How much frustration a ferromagnet on a 3/8-depleted face-centred cubic lattice survives, J = (−1, −1, J₃)

Spins 1/2 sit on an infinite face-centred cubic lattice with 3/8 of its sites removed. Its 3D cell has five sites (A1 to A3, B, C), and B(−1,1,0) is B shifted by (−1,1,0) cells. Each cell's 18 bonds form three symmetry classes:
class 1, J₁ = −1: A1–B, A1–B(−1,1,0), A2–B, A2–B(−1,0,0), A3–B, A3–B(−1,0,−1) (making a connected net)
class 2, J₂ = −1: A1–C, A1–C(0,0,1), A2–C(0,−1,0), A2–C(0,0,1), A3–C, A3–C(0,−1,0) (making sheets)
class 3, J₃ > 0: A1–A2, A1–A2(0,1,0), A1–A3, A1–A3(0,1,1), A2–A3, A2–A3(0,0,1) (making sheets)
H = Σ J Sᵢ·Sⱼ counts each bond once, with ħ = 1. Bound J₃*, the largest J₃ at which the fully polarized state is a ground state.

Bounds are rounded outwards (lower ones down, upper ones up). Gaps come from the printed bounds.

Let p₁, p₂, p₃ average the singlet projector Π = 1/4 − S·S by class. A cell's energy exceeds the polarized state's by 6p₁ + 6p₂ − 6J₃p₃. Three spins obey aΠ₁₂ + bΠ₂₃ ≥ Π₁₃/(1/a + 1/b) for a, b > 0, like conductances in series. The path A1–C(0,0,1)–A2 spans a class-3 bond. Sharing each ferromagnetic coupling among that path's symmetry copies gives 1/2 to each of its two class-2 bonds. So J₃* ≥ 1/(2 × 2) = 1/4.

To test a magnon, tilt the spins by small angles proportional to u = 1, −1, 0, 0, 0 on A1, A2, A3, B, C, changing sign with each step along the third axis. A bond's Π is then proportional to (Δu)², and by class Σ(Δu)² is 4 × 1² = 4, 4 × 1² = 4 and 4 × 1² + 2 × 2² = 12. So J₃* ≤ (4 + 4)/12 = 2/3 < 0.667.

This optimized state lies below the polarized one for J₃ over its entry, by interval arithmetic.
state | J₃* ≤
one magnon, with Bloch phases (0°, 120°, 120°) per cell | 0.584
A search for compact bound states of two, three or four magnons found none that beats one magnon.

Spread the coefficients of 6p₁ + 6p₂ − 6J₃p₃ over a cluster to make an operator W, perhaps with added terms whose weights cancel over equivalent places. If W ≥ 0, then summing its symmetry copies shows that no state lies below the polarized one, so J₃* ≥ J₃. Here is one of 12 clusters tried with tuned weights, the best trade-off of bound and simplicity in its size range:
I, a triangle with two of its 13 neighbours: A1, A2, B, A3, C(0,0,1)
The table has the best J₃ at which a search by Newton's method certified each, to 0.001, with the number of free weights in brackets.
cluster | sites | equal weights | tuned weights | added pair terms | added four-site terms | gap relative to 0.584 | seconds
I | 5 | 0.333 | 0.583 (2) | none free | 0.583 (3) | 0.17% | 0.1

At J₃ = 0.58, number the sites of I from 1 to 5 and share out these weights evenly:
Π, class 1, total 6: 4 over 1–3, 2–3; 2 over 3–4
Π, class 2, total 6: 6 over 1–5, 2–5
Π, class 3, total −3.48: −2.16 over 1–2; −1.32 over 1–4, 2–4
Interval Cholesky factorization proves W ≥ 0.0088 outside the polarized multiplet, where it vanishes, so J₃* ≥ 0.58. The table's 0.583 comes from a separate certificate at that J₃, with the weights tuned to seven decimals.

The best lower bound is the table's entry for I with tuned weights, whose certificate isn't printed. So 0.583 ≤ J₃* ≤ 0.584. The two sides are only 0.001 apart.